Bounds on the spin states of two spin-3/2 ions joined by a ligand at 90°

The cluster has eight orbitals and 10 electrons, with model parameters in eV:
- ions A and B: orbitals d₁, d₂ and d₃ at ε = −9.8; U = 5, J = 0.8
- ligand L: orbitals x and y at ε = −6; U = 4, J = 1.2
Each atom has Σ εᵢnᵢ + U Σ nᵢ↑nᵢ↓, plus Kanamori's (U − 5J/2)nᵢnⱼ − 2J Sᵢ·Sⱼ + J(c†ᵢ↑c†ᵢ↓cⱼ↓cⱼ↑ + h.c.) for each pair of its orbitals. The hopping −t Σσ (c†ᵢσ cⱼσ + h.c.) has t = 0.71 for A(d₁)–L(x), A(d₁)–L(y) and B(d₁)–L(y); t = −0.71 for B(d₁)–L(x); t = −0.1 for A(d₁)–B(d₁).

E(S) is this finite model's lowest energy with total spin S, measured from −55.2 eV, the rounded minimum without hopping. Which spin is lowest, and how much of the Hilbert space does a proof need?

Bounds are rounded outwards (lower ones down, upper ones up, after a tiny safety margin that can shift even round values). Differences and percentages come from the printed numbers.

Write n(s) for an atom with n electrons and spin s. The atomic multiplets used below are
- A and B: 2(1) at −17; 2(0) at −15.4; 3(3/2) at −21.6; 3(1/2) at −19.2; 4(1) at −19.6; 4(0) at −18
- L: 2(1) at −11.6; 2(0) at −9.2 and −6.8; 3(1/2) at −12; 4(0) at −12

Sort the states of spin S into classes by the multiplet on each atom, merging classes that differ by a symmetry of the bond pattern. If a state's parts have lengths xₖ, then ⟨H⟩ ≥ Σ fₖxₖ² − 2Σ τₖₗxₖxₗ, where fₖ is class k's atomic energy and τₖₗ, for l < k, is the norm of the hopping between two classes. So this comparison matrix's lowest eigenvalue bounds E(S) from below. H also conserves the parity of the electron count in each of {A(d₁), L(x), L(y), B(d₁)}, A(d₂), A(d₃), B(d₂) and B(d₃), so each parity sector can have its own matrix, and E(S) is at least the least of their bounds. Numerically a lowest state lies in (even, odd, odd, odd, odd) for S = 0 and 3. There the matrix has 13 classes for S = 0 and three classes for S = 3. Hopping within a class lowers f by the amount shown.

class | A L B | f | τ to earlier rows, S = 0 | τ to earlier rows, S = 3 | x² at the bound, S = 3 | true weight
1 | 3(3/2) 4(0) 3(3/2) | 0 | – | – | 0.721 | 0.733
2 | 4(1) 3(1/2) 3(3/2) | 2 | 1.42 to 1, 0.0333 within | 1.42 to 1, 0.100 within | 0.260 | 0.249
3 | 4(1) 2(1) 4(1) | 4.4 | 0.820 to 2 | 1.42 to 2 | 0.019 | 0.018
4 | 4(1) 3(1/2) 3(1/2) | 4.4 | 0.0943 to 2, 1.16 to 3, 0.0333 within | no such state | – | –
5 | 3(1/2) 4(0) 3(1/2) | 4.8 | 1.42 to 4 | no such state | – | –
6 | 4(0) 3(1/2) 3(1/2) | 6 | 0.100 to 4, 1.42 to 5, 0.100 within | no such state | – | –
7 | 4(1) 2(1) 4(0) | 6 | 1.00 to 4, 1.00 to 6 | no such state | – | –
8 | 4(1) 4(0) 2(1) | 6.6 | 0.163 to 1, 1.16 to 2, 0.820 to 4, 0.115 to 5 | no such state | – | –
9 | 4(1) 2(0) 4(1) | 6.8 | 1.16 to 2, 0.820 to 4 | no such state | – | –
10 | 4(1) 2(0) 4(1) | 9.2 | 1.16 to 2, 0.820 to 4 | no such state | – | –
11 | 4(0) 4(0) 2(0) | 9.8 | 0.200 to 5, 1.42 to 6 | no such state | – | –
12 | 4(0) 2(0) 4(0) | 10 | 1.42 to 6 | no such state | – | –
13 | 4(0) 2(0) 4(0) | 12.4 | 1.42 to 6 | no such state | – | –

With their entries unrounded, the matrices' lowest eigenvalues are at least −0.9494 and −0.8517. Next, keep all states below a cut in f. Alone they give an upper bound. Keeping their coupling to the rest, whose own block is replaced by floors from its comparison matrix, gives a lower bound. For S = 3 the cuts keep 1, 13, 22 and 28 of 28 states. The last row is a verified diagonalization, and the others took 28 s in all.

method | E(0) | E(1) | E(2) | E(3)
classes by charge alone | ≥ −1.7202 | ≥ −1.7326 | ≥ −1.4207 | ≥ −0.8877
classes by multiplet | ≥ −1.0406 | ≥ −1.5783 | ≥ −1.4517 | ≥ −0.8877
classes by multiplet and parity | ≥ −0.9494 | ≥ −1.1763 | ≥ −1.1704 | ≥ −0.8517
cut at 1 eV | [−0.950, 0.001] | [−1.177, 0.001] | [−1.171, 0.001] | [−0.852, 0.001]
cut at 3 eV | [−0.950, −0.736] | [−1.050, −0.736] | [−0.901, −0.737] | [−0.8272, −0.7375]
cut at 6 eV | [−0.8520, −0.7673] | [−0.8521, −0.7780] | [−0.8191, −0.7984] | [−0.8272, −0.8271]
cut at 10 eV | [−0.8107, −0.8106] | [−0.8135, −0.8134] | [−0.8191, −0.8190] | [−0.8272, −0.8271]
all states | [−0.81067, −0.81066] | [−0.81348, −0.81347] | [−0.81901, −0.81900] | [−0.82713, −0.82712]

For S = 3 the multiplet bound in the sector shown misses the last row's upper end by 0.02458 eV, or 3.0% of |E(3)|, which measures the gain from hopping. Making the true state's couplings between classes all negative changes nothing, so the slack comes from its parts not attaining the norms and floors. Finer classes needn't help: for S = 2, splitting the charge classes by multiplet lowers the bound. The ground state is a septet, and the quintet is 8.11 to 8.13 meV higher. Given its upper bound, the rows down to the cut at 10 eV already exclude the other spins shown. Comparing the bounds by multiplet and parity with each other would wrongly favour S = 1. Successive intervals from S = 0 are in the ratio 1 : 1.97 : 2.89, where a Heisenberg coupling gives 1 : 2 : 3 and pure double exchange gives equal ones.

With every hopping scaled, the bound by multiplet and parity and a numerical eigenvector give these brackets.

factor | E(0) | E(1) | E(2) | E(3) | width/|E(3)|
0.25 | [−0.0636, −0.0620] | [−0.0649, −0.0620] | [−0.0651, −0.0620] | [−0.06272, −0.06197] | 1.2%
0.5 | [−0.251, −0.235] | [−0.270, −0.235] | [−0.273, −0.236] | [−0.2420, −0.2369] | 2.2%
1.5 | [−1.994, −1.557] | [−2.779, −1.564] | [−2.560, −1.579] | [−1.650, −1.599] | 3.2%
2 | [−3.297, −2.393] | [−5.405, −2.405] | [−4.171, −2.429] | [−2.540, −2.461] | 3.2%